Grand potential of free fermions on the stacked honeycomb lattice at T = 1/2

The infinite stacked honeycomb lattice has sites A and B in each cell (r₁,r₂,r₃). The bonds are A–A(0,0,1), A–B, A–B(−1,0,0), A–B(0,−1,0), B–B(0,0,1) and their translates, where a bare letter means cell 0. Spinless fermions hop with the one-particle matrix h, whose elements are −1 on every bond, with site energies 2 measured from the chemical potential. With Boltzmann's constant 1, bound W = 1 − T ln 2 − Ω, where Ω is the grand potential per site.

Bounds are rounded outwards (lower ones down, upper ones up), and the gaps between them come from the printed numbers.

Over h's eigenvalues ε, Ω = ⟨ε⟩/2 − T⟨ln 2cosh(ε/2T)⟩. So W is the mean of g(x) = (1/2) ln cosh(√x) over the spectrum of x = h². As a sum of T ln(1 + x/ν²) over Matsubara frequencies ν, g has derivatives of alternating sign. The largest absolute row sum of h is 7, so x ≤ 49.

Summing the squares in a row of hᵏ gives the diagonal of h²ᵏ.
h²: 2² + 5×1² = 9; h⁴: 9² + 5×4² + 6×2² + 8×1² = 193; h⁶: 38² + 2×24² + 3×23² + 6×12² + 8×6² + 18×3² + 3×2² + 8×1² = 5517; h⁸: 193² + 2×128² + 3×120² + 6×80² + 2×46² + 6×44² + 18×24² + 3×16² + 14×8² + 12×6² + 18×4² + 6×2² + 8×1² = 180249.

For k = 0, 1, …, the moments mₖ = ⟨xᵏ⟩ begin 1, 9, 193, 5517, 180249, 6377089, 238265869, 9265373385. The means of (49 − x)xᵏ begin 40, 248, 3940, 90084, 2455112, 74211492.

A Gauss, Radau or Lobatto rule replaces the spectrum by a few weighted nodes with the same moments up to order K, fixing none, one or both ends of x's range as nodes. The others are the roots of a polynomial that is orthogonal under the weight which vanishes at those ends. The rule integrates a Hermite interpolant of g, whose remainder has one sign, so rules with a node at 0 give lower bounds and the others upper bounds.
K = 1: Lobatto gives (40/49) g(0) + (9/49) g(49), so W ≥ 0.579.
   Gauss gives g(9), so W ≤ 1.155.
K = 2: Radau gives (112/193) g(0) + (81/193) g(193/9), so W ≥ 0.826.
   Radau gives (100/107) g(31/5) + (7/107) g(49) ≈ 0.8428 + 0.2063, so W ≤ 1.050.
K = 3: Lobatto gives 0.4978 g(0) + 0.4714 g(985/62) + 0.03083 g(49) ≈ 0 + 0.776 + 0.097, so W ≥ 0.873.
   Gauss, from the roots of 4x² − 135x + 443, gives 0.7985 g(3.684) + 0.2015 g(30.07) ≈ 0.498 + 0.483, so W ≤ 0.981.
K = 4: Radau, from the roots of 3101x² − 139365x + 1087692, gives 0.39708 g(0) + 0.48460 g(10.054) + 0.11832 g(34.888) ≈ 0 + 0.601 + 0.308, so W ≥ 0.909.
   Radau, from the roots of 6006x² − 164140x + 426077, gives 0.73488 g(2.9045) + 0.24925 g(24.425) + 0.0158702 g(49) ≈ 0.38348 + 0.52954 + 0.05005, so W ≤ 0.964.
K = 5: Lobatto, from the roots of 426077x² − 15871051x + 97375889, gives 0.3432 g(0) + 0.4857 g(7.746) + 0.1613 g(29.50) + 0.009762 g(49) ≈ 0 + 0.508 + 0.382 + 0.031, so W ≥ 0.921.
   Gauss, from the roots of 107975x³ − 6332851x² + 87831015x − 163936967, gives 0.65673 g(2.2034) + 0.27461 g(17.854) + 0.06866 g(38.59) ≈ 0.2763 + 0.4850 + 0.1895, so W ≤ 0.951.

Gaps are relative to the last row's midpoint, W ≈ 0.938, and some odd K are skipped.
K | W ≥ | W ≤ | gap/W
6 | 0.929 | 0.946 | 1.8%
7 | 0.9327 | 0.9419 | 0.98%
8 | 0.9348 | 0.9402 | 0.58%
10 | 0.9366 | 0.9385 | 0.20%
12 | 0.93727 | 0.93790 | 0.067%
14 | 0.93746 | 0.93770 | 0.026%
These rules and 14 exact moments took 0.2 s. The high-temperature series begins 9/4 − 193/24 + 613/10 − 1021411/1680 ≈ −552.5, with growing terms. At K = 8, knowing only x ≤ 98 gives W ≤ 0.9412, and having no ceiling W ≤ 0.9419, which multiply the gap by 1.2 and 1.3.

The derivatives of ½√x tanh(√x/2T) and of √x alternate too. At K = 14, the first gives the energy −0.1942 ≤ ⟨H − μN⟩ ≤ −0.1925 per site, hence for the entropy s = (⟨H − μN⟩ − Ω)/T, 0.1796 ≤ s ≤ 0.1836. The second gives −0.249 ≤ Ω ≤ −0.224 at T = 0.